Consistent marginals for the spin-(½, 3/2) Heisenberg two-leg ladder with a field along z

Each cell n ∈ ℤ has spins aₙ and bₙ of lengths ½ and 3/2 (ħ = 1), and

H = Σₙ [aₙ·aₙ₊₁ + bₙ·bₙ₊₁ + 1.5 aₙ·bₙ − 0.5 (aᶻₙ + bᶻₙ)].

Bound the ground-state energy per cell, e, by requiring a cluster's density matrix to look translation invariant.

Gaps and percentages come from the printed, rounded numbers, unless stated otherwise.

On the consecutive sites b₁, a₂, b₂, a₃, b₃ (written b₁…b₃), sharing each term equally among its copies gives

K = a₂·a₃ + (1/2) (b₁·b₂ + b₂·b₃) + (3/4) (a₂·b₂ + a₃·b₃) − (1/4) (aᶻ₂ + aᶻ₃) − (1/6) (bᶻ₁ + bᶻ₂ + bᶻ₃),

whose translates add up to H. The lowest sectors of K begin at −4.705 for total Sᶻ = −½ (46 states), −4.875 for ½ (46) and −5.0441 for 3/2 (38). So e ≥ −5.045 (bounds are verified and rounded outwards). Averaged over translations, the true state has the same reduced density matrix (marginal) on b₁a₂b₂ and b₂a₃b₃, and minimizing ⟨K⟩ under that condition raises the bound to −4.761. To see what matters, each row below requires one more operator to have the same mean on all its copies in the cluster. Each was picked for its gain and simplicity, from up to 13 tried at that step. Any last rows that gained almost nothing are left out.

operator | copies' means in the previous optimal density matrix | e ≥ | part of the full gain so far | lost if only this row is dropped (from unrounded values)
bᶻₙ | 1.24, −0.89, 1.08 | −4.815 | 81% | 31%
aₙ·bₙ | −0.99, −1.09 | −4.800 | 86% | 13%
bᶻₙaᶻₙ₊₁ | 0.05, 0.15 | −4.795 | 88% | 9%
bˣₙaˣₙ₊₁ + bʸₙaʸₙ₊₁ | 0.452, 0.492 | −4.786 | 91% | 8%
aᶻₙ | 0.001, 0.080 | −4.779 | 94% | 3%
bₙ·bₙ₊₁ | −2.90, −2.68 | −4.772 | 96% | 2%

The multipliers of these conditions add terms that cancel between translates. Rounded, they give the certificate

K′ = a₂·a₃ + 0.44 b₁·b₂ + 0.56 b₂·b₃ + 1.22 a₂·b₂ + 0.28 a₃·b₃ − 0.36 aᶻ₂ − 0.14 aᶻ₃ − 0.06 bᶻ₁ − 0.32 bᶻ₂ − 0.12 bᶻ₃ − 0.66 bᶻ₁aᶻ₂ + 0.66 bᶻ₂aᶻ₃ − 0.62 (bˣ₁aˣ₂ + bʸ₁aʸ₂) + 0.62 (bˣ₂aˣ₃ + bʸ₂aʸ₃).

The lowest sectors of K′ begin at −4.77273 for total Sᶻ = −½, −4.77268 for ½ and −4.77183 for 5/2. So e ≥ −4.773. The last row's −4.772 uses the multipliers before rounding, and the full −4.761 uses all the conditions, in separate certificates.

Matrix-product states of bond dimension χ give e ≤ −4.300 (χ = 2), −4.456 (χ = 4), −4.516 (χ = 8), −4.528 (χ = 16) and −4.530 (χ = 32). The best product state found has −3.660, so the correlation energy is about 0.870. The table's three lower bounds impose no condition, equal means for the terms of H, and equal marginals. The gap from the third to −4.530 is given relative to the correlation energy.

best cluster tried of each length | states | no condition | terms of H | marginals | gap | time
a₁…b₂ | 64 | −5.457 | −5.457 | −5.457 | 107% | 0.05 s
b₁…b₃ | 256 | −5.045 | −4.799 | −4.761 | 27% | 0.2 s
b₁…a₄ | 512 | −5.059 | −4.746 | −4.715 | 21% | 0.7 s
a₁…a₄ | 1024 | −4.988 | −4.734 | −4.690 | 18% | 3 s

Hence −4.690 ≤ e ≤ −4.530. The lower bound comes from the marginals on a₁…a₄, by a separate certificate that is not printed. On a₁…a₄, operators outside H close 22% of the gap left at −4.734.

uncertified mean | optimum on 5 spins | on 7 | trial state
aₙ·aₙ₊₁ | −0.357 | −0.300 | −0.282
bₙ·bₙ₊₁ | −2.812 | −2.754 | −2.606
aₙ·bₙ | −1.044 | −1.082 | −1.073
aᶻₙ | 0.014 | 0.006 | 0.017
bᶻₙ | 0.036 | 0.020 | 0.050
bᶻₙaᶻₙ₊₁ | 0.219 | 0.221 | 0.168
bˣₙaˣₙ₊₁ + bʸₙaʸₙ₊₁ | 0.484 | 0.484 | 0.514

The optimum has entropy 2.09 bits on b₁…b₃ but 2.56 on b₁a₂b₂, a drop that no translation-invariant state can have. On a₁…a₄ the drop is 0.50 bits.

With coefficient g on O = aᶻₙ + bᶻₙ, equal marginals within b₁…a₄ and freshly optimized trial states with χ ≤ 16 give:

g | e ≥ | e ≤ | product state | gap | ⟨O⟩ at the optimum | in the trial state
−0.25 | −4.708 | −4.516 | −3.634 | 22% | 0.019 | 0.027
−0.5 | −4.715 | −4.528 | −3.660 | 22% | 0.040 | 0.070
−0.75 | −4.729 | −4.552 | −3.703 | 21% | 0.074 | 0.122
−1 | −4.755 | −4.589 | −3.764 | 20% | 0.143 | 0.177
−1.5 | −4.867 | −4.707 | −3.937 | 21% | 0.295 | 0.296